Density-matrix bounds for HPSH⁺ as the orbital space grows

The model geometry is planar Cs, with these bond lengths in Å: P–S 1.99; P–H1 1.43; S–H2 1.36. Angles: H1–P–S 92°, H2–S–P 97°. Dihedral: H1–P–S–H2 180°. H(M) is the Coulomb Hamiltonian of 10 electrons in the 5 highest filled orbitals of restricted Hartree–Fock/cc-pVDZ and the first M − 5 of their MP2 natural virtual orbitals, with 11 inner orbitals (9 a′, 2 a″) kept full. This finite model is defined by its integrals in double precision, and its lower bounds say nothing about the continuum.

Orbitals (Cs labels; main atomic weights; outer means beyond the valence shells):
1 (a′): σ(P–H1, S–H2); P 3s 42%, S 3s 15%, H1 1s 14%
2 (a′): σ(S–H2); S 3p 51%, H2 1s 19%
3 (a′): σ(P–S, P–H1); P 3p 37%, S 3p 31%
4 (a″): π(P–S); S 3p 76%, P 3p 22%
5 (a′): mixed; P 3p 45%, S 3p 28%
6 (a″): π*(P–S); P 3p 71%, S 3p 23%
7 (a′): σ*(P–S); P 3p 42%, S 3p 35%
8 (a′): σ*(P–H1, S–H2); H2 1s 21%, S 3p 21%, P 3p 20%, non-valence 19%
9 (a′): partly outer
10 (a′), 11 (a″): outer

E(M) is its lowest singlet eigenvalue, in millihartree (mEh) from the Hartree–Fock determinant Φ, at −739.1330 hartree. How tight are the lower bounds at M = 6, 7, 8, 9, 10 and 11, and does a bound for one space hold in the next?

Energy bounds are rounded outwards (lower ones down, upper ones up), and the tabulated MP2, CCSD and CCSD(T) energies towards E. The gaps and percentages that follow come from the printed numbers, and are rounded up where marked ≤.

⟨H⟩ is linear in the one- and two-electron density matrices (the moments), so its minimum under conditions that every state obeys is a lower bound, here certified in interval arithmetic. The minimizing moments are called the optimum. With annihilators a, occupations n = a†a and their total N, ⟨B†B⟩ ≥ 0 for any linear combination B of monomials aa (D), a†a† (Q) or a†a (G). For aaa (T1) or a†aa (T2), the three-electron terms cancel in ⟨B†B + BB†⟩ ≥ 0. The moments are spin-invariant, and obey the sum rules ⟨X(N − 10)⟩ = ⟨XS_z⟩ = 0 for X = 1 or a†a.

The MP2 occupations of orbitals 6 to 11 are 0.048, 0.033, 0.019, 0.017, 0.014, 0.012. Full CI gives the trial states Ψ, which are numerically exact.
M | determinants | totally symmetric singlet functions | distinct moments | E ≤
6 | C(6,5)² = 36 | 13 | 204 | −19.2132
7 | C(7,5)² = 441 | 106 | 365 | −42.5622
8 | C(8,5)² = 3,136 | 616 | 616 | −57.189
9 | C(9,5)² = 15,876 | 2,744 | 990 | −74.818
10 | C(10,5)² = 63,504 | 9,996 | 1,526 | −93.53
11 | C(11,5)² = 213,444 | 30,744 | 2,041 | −110.00

Lower bounds, each with its gap over the correlation energy −E(M) and its seconds (– was not run):
M | DQ | DQG | DQG+T1 | DQG+T1+T2
6 | −19.2133 (≤ 0.00053%, 0.04) | −19.2133 (≤ 0.00053%, 0.09) | −19.2133 (≤ 0.00053%, 0.2) | −19.2133 (≤ 0.00053%, 0.6)
7 | −134.2 (215%, 0.1) | −45.17 (6.1%, 0.2) | −44.254 (4.0%, 0.4) | −42.6281 (0.15%, 1.9)
8 | −281 (391%, 0.2) | −67.10 (17%, 0.3) | −62.55 (9.4%, 0.8) | −57.456 (0.47%, 5.4)
9 | −535 (615%, 0.5) | −99.5 (33%, 0.8) | −84.78 (13%, 1.7) | −75.426 (0.81%, 15)
10 | −1028 (999%, 2.2) | −125.5 (34%, 2.4) | −106.38 (14%, 4.5) | –
11 | −1202 (993%, 2.3) | −150.6 (37%, 3.8) | −128.20 (17%, 8.6) | –
At M = 6 there are only two holes, for which Q is exact.

At M = 7 (moments are uncertified), the DQG optimum violates T2, for example on orbitals 3 [σ(P–S, P–H1)], 4 [π(P–S)], 5 [mixed], 6 [π*(P–S)] and 7 [σ*(P–S)]. Take B₁ = a†₆↓a₇↑a₄↑, B₂ = a†₄↓a₇↑a₄↑, B₃ = a†₄↓a₅↑a₄↑ and B₄ = a†₄↓a₄↑a₃↑ (braces are anticommutators).
rounded mean of | Ψ | DQG
{B₁†, B₁} = n₄↑(1−n₆↓)n₇↑ + (1−n₄↑)n₆↓(1−n₇↑) = n₆↓ − n₄↑n₆↓ + n₄↑n₇↑ − n₆↓n₇↑ | 0.02697 | 0.02905
{B₂†, B₂} = n₄↑(1−n₄↓)n₇↑ + (1−n₄↑)n₄↓(1−n₇↑) | 0.00993 | 0.00969
{B₃†, B₃} = n₄↑(1−n₄↓)n₅↑ + (1−n₄↑)n₄↓(1−n₅↑) | 0.00903 | 0.00839
{B₄†, B₄} = n₃↑n₄↑(1−n₄↓) + (1−n₃↑)(1−n₄↑)n₄↓ | 0.00816 | 0.00752
{B₁†, B₂} = −[n₄↑n₇↑ − (1−n₄↑)(1−n₇↑)]a†₄↓a₆↓ = (1 − n₄↑ − n₇↑)a†₄↓a₆↓ | 0.00695 | 0.00826
{B₁†, B₃} = [n₄↑ + (1−n₄↑)]a†₄↓a†₇↑a₆↓a₅↑ = a†₄↓a†₇↑a₆↓a₅↑ | 0.00879 | 0.01015
{B₁†, B₄} = −[n₄↑ + (1−n₄↑)]a†₄↓a†₇↑a₆↓a₃↑ = −a†₄↓a†₇↑a₆↓a₃↑ | 0.00720 | 0.00808
{B₂†, B₃} = [n₄↑(1−n₄↓) − (1−n₄↑)n₄↓]a†₇↑a₅↑ = (n₄↑ − n₄↓)a†₇↑a₅↑ | 0.00002 | −0.00091
{B₂†, B₄} = −[n₄↑(1−n₄↓) − (1−n₄↑)n₄↓]a†₇↑a₃↑ = −(n₄↑ − n₄↓)a†₇↑a₃↑ | −0.00042 | −0.00087
{B₃†, B₄} = −[n₄↑(1−n₄↓) − (1−n₄↑)n₄↓]a†₅↑a₃↑ = −(n₄↑ − n₄↓)a†₅↑a₃↑ | −0.00049 | −0.00055
For B = B₁ − B₂ − B₃ − B₄, the last column gives ⟨B†B + BB†⟩ = 0.02905 + 0.00969 + 0.00839 + 0.00752 − 2×0.00826 − 2×0.01015 − 2×0.00808 − 2×0.00091 − 2×0.00087 − 2×0.00055 = −0.00299, against 0.00643 in Ψ. Alone, this 4×4 block gives E ≥ −45.14, closing 1.2% of the gap.

At M = 8, the DQG optimum violates T1, for example on orbitals 1 [σ(P–H1, S–H2)], 2 [σ(S–H2)], 4 [π(P–S)], 5 [mixed], 6 [π*(P–S)] and 8 [σ*(P–H1, S–H2)]. Take B₁ = a₆↑a₂↑a₁↓, B₂ = a₈↑a₅↑a₄↓ and B₃ = a₈↑a₄↓a₂↑, with {B₁†, B₂} = 0.
rounded mean of | Ψ | DQG
{B₁†, B₁} = n₁↓n₂↑n₆↑ + (1−n₁↓)(1−n₂↑)(1−n₆↑) = 1 − n₁↓ − n₂↑ − n₆↑ + n₁↓n₂↑ + n₁↓n₆↑ + n₂↑n₆↑ | 0.0321 | 0.0373
{B₂†, B₂} = n₄↓n₅↑n₈↑ + (1−n₄↓)(1−n₅↑)(1−n₈↑) | 0.0079 | 0.0057
{B₃†, B₃} = n₂↑n₄↓n₈↑ + (1−n₂↑)(1−n₄↓)(1−n₈↑) | 0.0037 | 0.0014
{B₁†, B₃} = −[n₂↑ + (1−n₂↑)]a†₁↓a†₆↑a₈↑a₄↓ = −a†₁↓a†₆↑a₈↑a₄↓ | 0.0026 | 0.0049
{B₂†, B₃} = −[n₄↓n₈↑ − (1−n₄↓)(1−n₈↑)]a†₅↑a₂↑ = (1 − n₄↓ − n₈↑)a†₅↑a₂↑ | 0.0013 | 0.0030
For B = B₁ + 2B₂ − 5B₃, the last column gives ⟨B†B + BB†⟩ = 0.0373 + 4×0.0057 + 25×0.0014 − 10×0.0049 − 20×0.0030 = −0.0139, against 0.1042 in Ψ. Alone, this 3×3 block gains next to nothing.

At M = 8, the DQG optimum violates T2, for example on orbitals 2 [σ(S–H2)], 5 [mixed], 7 [σ*(P–S)] and 8 [σ*(P–H1, S–H2)]. Take B₁ = a†₇↓a₈↑a₅↑, B₂ = a†₇↓a₈↑a₂↑ and B₃ = a†₈↓a₈↑a₂↑.
rounded mean of | Ψ | DQG
{B₁†, B₁} = n₅↑(1−n₇↓)n₈↑ + (1−n₅↑)n₇↓(1−n₈↑) = n₇↓ − n₅↑n₇↓ + n₅↑n₈↑ − n₇↓n₈↑ | 0.0090 | 0.0081
{B₂†, B₂} = n₂↑(1−n₇↓)n₈↑ + (1−n₂↑)n₇↓(1−n₈↑) | 0.0040 | 0.0022
{B₃†, B₃} = n₂↑n₈↑(1−n₈↓) + (1−n₂↑)(1−n₈↑)n₈↓ | 0.0028 | 0.0008
{B₁†, B₂} = [(1−n₇↓)n₈↑ − n₇↓(1−n₈↑)]a†₅↑a₂↑ = −(n₇↓ − n₈↑)a†₅↑a₂↑ | −0.0013 | −0.0018
{B₁†, B₃} = −[n₈↑ + (1−n₈↑)]a†₅↑a†₈↓a₇↓a₂↑ = −a†₅↑a†₈↓a₇↓a₂↑ | −0.0020 | −0.0025
{B₂†, B₃} = −[n₂↑n₈↑ − (1−n₂↑)(1−n₈↑)]a†₈↓a₇↓ = (1 − n₂↑ − n₈↑)a†₈↓a₇↓ | −0.0008 | −0.0017
For B = B₁ + B₂ + 2B₃, the last column gives ⟨B†B + BB†⟩ = 0.0081 + 0.0022 + 4×0.0008 − 2×0.0018 − 4×0.0025 − 4×0.0017 = −0.0069, against 0.0104 in Ψ. Alone, this 3×3 block gives E ≥ −67.03, closing 0.7% of the gap.

At M = 9, the DQG optimum violates T1, for example on orbitals 1 [σ(P–H1, S–H2)], 2 [σ(S–H2)], 3 [σ(P–S, P–H1)] and 9 [partly outer]. Take B₁ = a₉↑a₃↑a₁↑ and B₂ = a₉↑a₃↑a₂↑.
rounded mean of | Ψ | DQG
{B₁†, B₁} = n₁↑n₃↑n₉↑ + (1−n₁↑)(1−n₃↑)(1−n₉↑) = 1 − n₁↑ − n₃↑ − n₉↑ + n₁↑n₃↑ + n₁↑n₉↑ + n₃↑n₉↑ | 0.0035 | 0.0014
{B₂†, B₂} = n₂↑n₃↑n₉↑ + (1−n₂↑)(1−n₃↑)(1−n₉↑) | 0.0033 | 0.0007
{B₁†, B₂} = [n₃↑n₉↑ − (1−n₃↑)(1−n₉↑)]a†₁↑a₂↑ = −(1 − n₃↑ − n₉↑)a†₁↑a₂↑ | 0.0012 | 0.0034
In the last column the cross term's size exceeds the Cauchy–Schwarz limit √(0.0014×0.0007) = 0.0010. For B = B₁ − B₂, ⟨B†B + BB†⟩ = 0.0014 + 0.0007 − 2×0.0034 = −0.0047, against 0.0044 in Ψ. Alone, this 2×2 block gives E ≥ −99.3, closing 0.8% of the gap.

The best bounds enclose the fall in E at each step. The last two columns name the first trial state that lies below the smaller space's lower bound.
step | at least | at most | undercuts DQG | undercuts DQ
6 → 7 | −19.2133 − (−42.5622) = 23.3489 | −19.2132 − (−42.6281) = 23.4149 | M = 7 | M = 7
7 → 8 | −42.6281 − (−57.189) = 14.5609 | −42.5622 − (−57.456) = 14.8938 | M = 8 | none here
8 → 9 | −57.456 − (−74.818) = 17.362 | −57.189 − (−75.426) = 18.237 | M = 9 | none here
9 → 10 | −75.426 − (−93.53) = 18.104 | −74.818 − (−106.38) = 31.562 | M = 11 | none here
10 → 11 | −106.38 − (−110.00) = 3.62 | −93.53 − (−128.20) = 34.67 | none here | none here
So a bound does not carry over: the best one for M = 6, 7, 8, 9 or 10 is provably false in the next space.

Floating-point approximations, and the side of E(M) on which the bounds put them:
M | MP2 | CCSD | CCSD(T)
6 | −11.8 above | −19.2133 undecided | −19.2133 undecided
7 | −32.0 above | −41.33 above | −42.21 above
8 | −43.3 above | −55.72 above | −56.82 above
9 | −57.8 above | −73.04 above | −74.38 above
10 | −74.0 above | −91.5 above | −92.99 above
11 | −86.8 above | −107.6 above | −109.34 above
With all 30 virtual orbitals, MP2 gives −200.1.